Weighted Anderson clusters for a spin-(½, ½, ½, 3/2) Heisenberg strip with four sites, one triangle, one pentagon and one pendant spin per cell

Each cell n ∈ ℤ has spins aₙ, bₙ, cₙ and dₙ of lengths ½, ½, ½ and 3/2 (ħ = 1), and

H = Σₙ [aₙ·bₙ + aₙ·aₙ₊₁ + bₙ·cₙ + 2 (bₙ·dₙ + dₙ·bₙ₊₁) + dₙ·dₙ₊₁].

Bound the ground-state energy per cell, e, by sharing each coupling among its copies in a finite cluster, equally and then optimally.

Gaps come from the printed, rounded bounds.

If the translates of K add up to H, then e is at least K's lowest level. All bounds are verified and rounded outwards. On the consecutive sites d₁, a₂, b₂, c₂, d₂, a₃ (written d₁…a₃), equal shares give

K = a₂·b₂ + a₂·a₃ + b₂·c₂ + 2 (b₂·d₂ + d₁·b₂) + d₁·d₂.

The lowest sectors of K begin at −5.366 for total spin 0 (6 multiplets), −5.7344 for 1 (14), −4.863 for 2 (15) and −3.912 for 3 (11). So e ≥ −5.735.

On d₁…b₃, equal shares give

K = (1/2) (a₂·b₂ + a₃·b₃) + a₂·a₃ + b₂·c₂ + 2 b₂·d₂ + d₁·b₂ + d₂·b₃ + d₁·d₂.

The lowest sectors of K begin at −6.782 for total spin ½ (20 multiplets), −6.456 for 3/2 (29), −5.368 for 5/2 (26) and −3.376 for 7/2 (16). So e ≥ −6.782.

The lowest multiplet has ⟨a₂·b₂⟩ = −0.020 and ⟨a₃·b₃⟩ = −0.063; ⟨d₁·b₂⟩ = 0.63 and ⟨d₂·b₃⟩ = −1.04. To first order, moving part of a positive coupling to a copy with a higher mean raises the level. Optimizing and rounding gives

K = 0.7 a₂·b₂ + 0.3 a₃·b₃ + a₂·a₃ + b₂·c₂ + 2 b₂·d₂ + 1.9 d₁·b₂ + 0.1 d₂·b₃ + d₁·d₂.

The lowest sectors of K begin at −5.6935 for total spin ½, −5.682 for 3/2, −4.662 for 5/2 and −3.650 for 7/2. So e ≥ −5.694. This cluster's −5.690 in the table below uses the shares before rounding.

Matrix-product states of bond dimension χ give e ≤ −4.144 (χ = 2), −4.486 (χ = 4), −4.644 (χ = 8), −4.711 (χ = 16), −4.737 (χ = 32) and −4.746 (χ = 48). For 9 of the 15 clusters tried, picked by their results, the table has the lower bound with equal shares, that level's total spin, and the bound with optimized shares. A gap is the distance to −4.746 as a fraction of |e| ≈ 4.746.

cluster | spins | states | equal shares | total spin | gap | optimized | gap | time
d₁…a₃ | 6 | 256 | −5.735 | 1 | 21% | −5.735 | 21% | 0.01 s
d₁…b₃ | 7 | 512 | −6.782 | ½ | 43% | −5.690 | 20% | 0.03 s
c₁…b₃ | 8 | 1024 | −6.782 | degenerate | 43% | −5.690 | 20% | 0.04 s
a₁…a₃ | 9 | 2048 | −6.598 | ½ | 39% | −5.516 | 16% | 0.09 s
b₁…b₃ | 9 | 2048 | −7.016 | ½ | 48% | −5.690 | 20% | 0.09 s
c₁…c₃ | 9 | 2048 | −6.798 | ½ | 43% | −5.690 | 20% | 0.07 s
d₁…d₃ | 9 | 4096 | −5.334 | 3/2 | 12% | −5.242 | 10% | 0.07 s
d₁…a₄ | 10 | 8192 | −5.156 | 1 | 8.6% | −5.071 | 6.8% | 0.4 s
d₁…b₄ | 11 | 16384 | −5.811 | 3/2 | 22% | −5.068 | 6.8% | 0.7 s

So −5.068 ≤ e ≤ −4.746. The lower bound comes from the row d₁…b₄, whose shares are listed below. The cluster c₁…c₃, which cuts a₁·a₂, b₁·c₁, b₁·d₁, d₀·d₁ on the left and a₃·a₄, b₃·d₃, d₂·d₃ on the right, leaves an optimized gap of 0.944, which is 1.9 times the 0.496 of d₁…d₃, which cuts a₁·a₂, b₁·d₁, d₀·d₁ on the left and a₃·a₄, d₃·b₄, d₃·d₄ on the right. On a₁…a₃ optimizing gains 1.082. With the rest kept equal, reweighting aₙ·bₙ, aₙ·aₙ₊₁ and bₙ·cₙ alone recovers 5% of the unrounded gain; bₙ·dₙ alone, 77% (separate gains need not add up).

On d₁…b₄, the rounded shares below, listed from left to right, prove e ≥ −5.068. At the optimum, some state of the lowest level gives all copies of a term one mean. The means are uncertified.

term | copies' means at equal shares | new shares | common mean at the optimum | trial state
aₙ·bₙ | −0.12, −0.04, −0.13 | 0.38, 0.55, 0.07 | −0.221 | −0.173
aₙ·aₙ₊₁ | −0.53, −0.44 | 0.53, 0.47 | −0.467 | −0.396
bₙ·cₙ | −0.48, −0.32 | 0.5, 0.5 | −0.407 | −0.482
bₙ·dₙ | −0.87, −1.12 | 1.1, 0.9 | −0.458 | −0.180
dₙ·bₙ₊₁ | 0.39, 0.38, −1.16 | 0.9, 1.08, 0.02 | −0.358 | −0.531
dₙ·dₙ₊₁ | −2.92, −2.25 | 0.5, 0.5 | −2.341 | −2.274

With coupling J on aₙ·bₙ, aₙ·aₙ₊₁, bₙ·cₙ and dₙ·dₙ₊₁, the cluster d₁…b₃ has these rounded best shares. The upper bounds use χ ≤ 16.

J | equal-share bound | shares of aₙ·bₙ | dₙ·bₙ₊₁ | e ≥ | e ≤
0.25 | −4.166 | 0.25, 0 | 2, 0 | −3.684 | −3.577
0.5 | −4.868 | 0.5, 0 | 2, 0 | −3.863 | −3.519
1.5 | −9.024 | 1, 0.5 | 2, 0 | −7.989 | −6.512
2 | −11.429 | 1.25, 0.75 | 2, 0 | −10.654 | −8.460